Moment hierarchy for the spin-1/2 Heisenberg model on the diamond-decorated Union Jack lattice, J = (1, 1, 1, 1, 1)

Spins 1/2 sit on the infinite Union Jack lattice with every bond replaced by a bonded pair of sites, each joined to both its ends. Its 2D cell has 14 sites (A, B, C1 to C4, D1 to D8), and C1(0,1) is C1 shifted by (0,1) cells. Each cell's 30 bonds form five symmetry classes:
class 1, J₁ = 1: A–C1, A–C1(0,1), A–C2, A–C2(1,0), A–C3, A–C3(1,0), A–C4, A–C4(0,1) (making a connected net)
class 2, J₂ = 1: C1–C4, C2–C3 (making dimers)
class 3, J₃ = 1: A–D1, A–D2, A–D3, A–D4, A–D5, A–D6(1,1), A–D7(1,1), A–D8 (making eight-arm stars)
class 4, J₄ = 1: B–D1(0,−1), B–D2(0,−1), B–D3(−1,0), B–D4(−1,0), B–D5, B–D6, B–D7, B–D8 (making eight-arm stars)
class 5, J₅ = 1: D1–D2, D3–D4, D5–D8, D6–D7 (making dimers)
H = Σ J Sᵢ·Sⱼ counts each bond once, with ħ = 1. Bound the ground-state energy per site, e.

Bounds and proved ranges are rounded outwards (lower ends down, upper ends up). Gaps and percentages come from the printed numbers.

Let c₁, c₂, c₃, c₄, c₅ be the means of ⟨S·S⟩ over each class. Then e = (4/7)c₁ + (1/7)c₂ + (4/7)c₃ + (4/7)c₄ + (2/7)c₅. Adding angular momenta shows 8c₃ ≥ −5/2 on an eight-arm star, 8c₁ + 8c₃ ≥ −9/2 on a 16-arm star, 2c₄ + c₅ ≥ −3/4 on a triangle (D1, D2, B(0,1)) and 2c₁ + c₂ ≥ −3/4 on a triangle (A, C1, C4). Multiplying by 1/28, 1/28, 2/7 and 1/7 and summing gives e ≥ −0.5715.

Any state bounds e from above. These repeat a unit along the given cell vectors, perhaps with commuting or disjoint gates on top, so that interval arithmetic can evaluate them on the infinite lattice.
optimized unit | repeated by | e ≤
14 unentangled spins | (1,0) (0,1) | −0.3214
14 spins with 30 commuting gates exp(−iθSᶻSᶻ), one a bond, in local axes | (1,0) (0,1) | −0.3864
one 11-site, one 9-site and four 2-site clusters | (1,0) (0,2) | −0.3792
one 11-site, one 9-site and four 2-site clusters joined by three 4-site gates | (1,0) (0,2) | −0.3845

The matrix ⟨P†Q⟩ over any list of operators is positive semidefinite in every state. A ground state averaged over symmetries keeps its energy, so entries can be equated under translations and 16 point operations, and many vanish or coincide by spin symmetries and time reversal. Optimizing over the remaining entries, or moments, is a semidefinite program, whose dual certificate is verified in interval arithmetic. Lists are centred on A, B, C1 and D1, with 1 included, and reach is the sum of an operator's sites' distances from the centre, in bonds. For example, with A, C1, D1 as sites 0 to 2, the matrix's real part, summed over components, includes
P \ Q | S₀ | S₁ | S₂ | iS₀×S₁ | iS₀×S₂
S₀ | 3/4 | c₁ | c₃ | −c₁ | −c₃
S₁ | c₁ | 3/4 | ⟨S₁·S₂⟩ | c₁ | 0
S₂ | c₃ | ⟨S₁·S₂⟩ | 3/4 | 0 | c₃
iS₀×S₁ | −c₁ | c₁ | 0 | 3/8 − (1/2)c₁ | (1/2)⟨S₁·S₂⟩
iS₀×S₂ | −c₃ | 0 | c₃ | (1/2)⟨S₁·S₂⟩ | 3/8 − (1/2)c₃

rung | operators added (how many at each centre) | moments | e ≥ | relative gap to −0.3864 | uncertified c₁, c₂, c₃, c₄, c₅ | seconds
1 | Sᵢ to reach 1 (17+9+4+4) | 23 | −0.9643 | 150% | −0.749, 0.747, −0.749, −0.749, 0.747 | <0.1
2 | Sᵢ to reach 3 (89+61+44+32) | 159 | −0.9643 | 150% | −0.749, 0.747, −0.749, −0.749, 0.747 | 0.2
3 | Sᵢ·Sⱼ on bonds to reach 3 (40+20+33+25) | 275 | −0.5708 | 48% | −0.279, −0.193, −0.297, −0.312, −0.125 | 0.2
4 | Sᵢ×Sⱼ on bonds to reach 2 (24+12+5+5) | 313 | −0.4816 | 25% | −0.208, −0.265, −0.213, −0.235, −0.240 | 0.3
5 | rank-2 SᵢSⱼ on bonds to reach 2 (24+12+5+5) | 313 | −0.4798 | 24% | −0.230, −0.172, −0.234, −0.257, −0.150 | 0.3
6 | products of spins two steps apart to reach 2 (360+84+87+63) | 1339 | −0.4420 | 14% | −0.181, −0.266, −0.193, −0.215, −0.234 | 3
7 | Sᵢ to reach 5 (217+189+152+118); Sᵢ×Sⱼ on bonds to reach 5 (120+76+75+55); rank-2 SᵢSⱼ on bonds to reach 3 (40+20+33+25); products of spins two steps apart to reach 3 (360+84+171+123) | 4384 | −0.4406 | 14% | −0.179, −0.267, −0.196, −0.217, −0.224 | 56
Rank 2 is the symmetric traceless part of the tensor product, and pairs two steps apart get all three products. The levels of a 16-arm star require 8c₁ + 8c₃ ≥ −4.5, but rungs 1, 2 and 3 have −11.984, −11.984 and −4.608. Rung 4 has −3.368.

Starting from rung 6's −0.4420, each group of operators is either dropped or extended by one shell, and the extensions' gains were used to choose rung 7:
operators | e ≥ if dropped | next reach (how many) | moments | e ≥ if extended
Sᵢ | −0.4525 | 4 (105+77+132+100) | 1451 | −0.4419
Sᵢ·Sⱼ on bonds | −0.4598 | 4 (40+20+47+35) | 1486 | −0.4420
Sᵢ×Sⱼ on bonds | −0.4490 | 3 (40+20+33+25) | 2046 | −0.4409
rank-2 SᵢSⱼ on bonds | −0.4423 | 3 (40+20+33+25) | 2046 | −0.4420
products of spins two steps apart | −0.4798 | 3 (360+84+171+123) | 1494 | −0.4411
Dropping products of spins two steps apart costs most, 0.0378 or 68% of that rung's gap. Of the extensions that were run, that of Sᵢ×Sⱼ on bonds gains most, 0.0011 or 2.0% of that rung's gap. Adding Sᵢ·Sⱼ on bonds gained 0.3935 at first, but only 0.0178 of that is lost by dropping them now.

Rung 7 raises the −0.5715 worked out above to −0.4406, with a separate certificate that isn't printed. So −0.4406 ≤ e ≤ −0.3864, which is 0.0650 to 0.1192 below the unentangled state's −0.3214. Minimizing and maximizing a mean under rung 6 and e ≤ −0.3864 bounds it too.
symmetry-averaged mean | rung 7, uncertified | best trial state | proved range
c₁ | −0.179 | −0.280 | −0.310 to 0.030
c₂ | −0.267 | 0.250 | no restriction
c₃ | −0.196 | −0.275 | not run
c₄ | −0.217 | −0.309 | not run
c₅ | −0.224 | 0.250 | ≥ −0.683
S·S on A–B (2 steps) | 0.156 | not run | ≥ −0.245
S·S on A–A(1,0) (2 steps) | 0.159 | not run | ≥ −0.356
S·S on A–D1(1,0) (3 steps) | −0.120 | not run | −0.298 to 0.191
S·S on A–D6 (3 steps) | −0.117 | not run | not run
S·S on A–A(1,1) (4 steps) | 0.168 | not run | not run

At other values of J₄, rung 6 and a state with commuting gates, its repeating unit and angles chosen afresh for each row, give these bounds, beside some of the rung's uncertified means:
J₄ | e ≥ | e ≤ | relative gap | c₄ | S·S on A–B
0.25 | −0.3723 | −0.3528 | 5.5% | −0.04 | 0.13
0.5 | −0.3872 | −0.3528 | 9.8% | −0.16 | 0.15
0.75 | −0.4129 | −0.3615 | 14% | −0.19 | 0.15
1.25 | −0.4743 | −0.4306 | 10% | −0.24 | 0.17
1.5 | −0.5092 | −0.4748 | 7.2% | −0.25 | 0.18
2 | −0.5855 | −0.5634 | 3.9% | −0.28 | 0.19